Seven strictly correlated electrons in a Gaussian dot with a dome-shaped core

In the continuous plane, seven electrons have a density ρ that is the sum of a part ∝ (1 − r²/4) for r < 2, holding 3, and a part ∝ exp(−r²/4), holding 4. Pairs at distance d repel with w = 1/d. V is the least mean repulsion of any plan, a joint distribution of the 7 positions with density ρ.

Bounds on V are rounded outwards (lower ones down, upper ones up), and percentages come from the printed numbers unless stated otherwise.

A first bound uses only ∫r²ρ = 3·(4/3) + 4·4 = 20. As Σ_{i<j} d² = 7Σ|r_i|² − |Σr_i|², the mean d² of the 21 pairs is at most (1/3)·20 ≈ 6.67, and since w is falling and convex in d², V is at least 21 times w at that d²: V ≥ 8.1.

Upper bounds. The mean number N(r) within r is 1, 2, … at r = 0.650, 0.948, 1.20, 1.46, 1.76, 2.35. Cut ρ into 1400 thin annuli of equal weight, deal them into 200 equally likely configurations, optimize each one's angles and rotate it at random. Placing electrons at N(r) = t, 1 + t, 2 + t, … for 0 < t < 1 gives V ≤ 10.7102, the zigzag t, 2 − t, 2 + t, 4 − t, 4 + t, … gives 10.6539, and annealing the deal gives 10.6268 (3 s).

Lower bounds. Suppose w ≥ g = u(r) + u(r′) + Σ_{l≤L} K_l(r, r′) cos lθ at all radii and mutual angles θ, where each kernel K_l is positive semidefinite. Summed over all pairs and self-pairs, its term is a sum of squared multipole moments, which average at least those of ρ (zero for l > 0). So V ≥ 6∫ρu + ½∬ρρK₀ − ½Σ∫ρK_l(r, r). A semidefinite program finds g in 18 radial splines, and interval arithmetic checks it everywhere, lowering it slightly where needed. Gaps to the best plan are relative to its repulsion:
L | unknowns | V ≥ | gap | time | g at r = r′ = 1.3
0 | 171 | 8.2176 | 23% | 4 s | 0.384
1 | 342 | 10.0637 | 5.3% | 5 s | 0.537 + 0.202 cos θ
2 | 513 | 10.5210 | 1.0% | 7 s | 0.618 + 0.311 cos θ + 0.078 cos 2θ
3 | 684 | 10.6071 | 0.19% | 6 s | 0.660 + 0.373 cos θ + 0.123 cos 2θ + 0.027 cos 3θ
4 | 855 | 10.6082 | 0.18% | 9 s | 0.660 + 0.374 cos θ + 0.123 cos 2θ + 0.028 cos 3θ + 0.001 cos 4θ

So 10.6082 ≤ V ≤ 10.6268. What follows is uncertified. In the best plan, multipole fluctuations account for 24% of the unrounded gap (l = 1) and 3% (l = 4). The rest is any other l, w − g on the plan's pairs, and discretization.

The bound's derivative approximates the Kantorovich potential v = δV/δρ; a trap −v would balance the repulsion. The last three columns are averages over the best plan, for an electron at r and for the count within r:
r | N(r) | ρ | v − v(3.5) | r² × outward force | distance to nearest neighbour | count's variance
0.28 | 0.19 | 0.78 | 3.08 | 0.04 | 1.2 | 0.16
0.5 | 0.61 | 0.75 | 2.94 | 0.21 | 1.2 | 0.24
0.73 | 1.25 | 0.69 | 2.70 | 0.64 | 1.2 | 0.18
0.92 | 1.90 | 0.63 | 2.47 | 1.15 | 1.2 | 0.41
1.1 | 2.58 | 0.57 | 2.22 | 1.72 | 1.2 | 0.38
1.2 | 2.98 | 0.53 | 2.08 | 2.05 | 1.3 | 0.09
1.4 | 3.77 | 0.44 | 1.80 | 2.69 | 1.4 | 0.31
1.6 | 4.50 | 0.34 | 1.54 | 3.25 | 1.4 | 0.47
1.8 | 5.11 | 0.23 | 1.28 | 3.74 | 1.5 | 0.56
2.2 | 5.81 | 0.095 | 0.868 | 4.53 | 1.7 | 0.16
2.8 | 6.44 | 0.045 | 0.389 | 5.21 | 2.1 | 0.25
3.5 | 6.81 | 0.015 | 0 | 5.66 | 2.6 | 0.15

How closely the rounded series for g follow w at r = r′ = 1.3:
θ | w | L = 1 | L = 2 | L = 4
15° | 2.947 | 0.732 | 0.986 | 1.148
30° | 1.486 | 0.712 | 0.926 | 1.045
45° | 1.005 | 0.680 | 0.838 | 0.904
60° | 0.769 | 0.638 | 0.735 | 0.757
75° | 0.632 | 0.589 | 0.631 | 0.631
90° | 0.544 | 0.537 | 0.540 | 0.538
105° | 0.485 | 0.485 | 0.470 | 0.477
120° | 0.444 | 0.436 | 0.424 | 0.439
150° | 0.398 | 0.362 | 0.388 | 0.397
180° | 0.385 | 0.335 | 0.385 | 0.382

Each program's dual is a relaxed pair distribution. In any plan 7 + 2⟨Σ_{i<j} cos lθ⟩ is a mean square, but these distributions need to keep it nonnegative only for l ≤ L:
l | L = 1 | L = 2 | L = 4 | plan
1 | 0.4 | 0.1 | 0.03 | 0.03
2 | −28 | 2.1 | 2.1 | 2.6
3 | 24 | −15 | 1.3 | 0.4
4 | 29 | 30 | 1.3 | 4
5 | −15 | 2.5 | 25 | 21
6 | −2.5 | 17 | 1.8 | 6

Some of the plan's configurations, as radii and angles from the outermost, with their repulsion before rounding:
3.8 at 0°, 1.6 at 175°, 1.4 at 246°, 1.4 at 105°, 1.1 at 316°, 1.1 at 34°, 0.20 at 181°: repulsion 10.6
3.2 at 0°, 1.9 at 179°, 1.5 at 250°, 1.5 at 108°, 0.97 at 318°, 0.96 at 40°, 0.35 at 181°: repulsion 10.7
2.9 at 0°, 2.1 at 179°, 1.5 at 250°, 1.5 at 108°, 0.91 at 316°, 0.89 at 41°, 0.45 at 180°: repulsion 10.7
2.6 at 0°, 2.0 at 143°, 1.9 at 222°, 1.2 at 79°, 1.1 at 285°, 0.69 at 3°, 0.54 at 180°: repulsion 10.7
2.5 at 0°, 2.3 at 174°, 1.6 at 286°, 1.5 at 70°, 0.84 at 226°, 0.75 at 131°, 0.62 at 354°: repulsion 10.6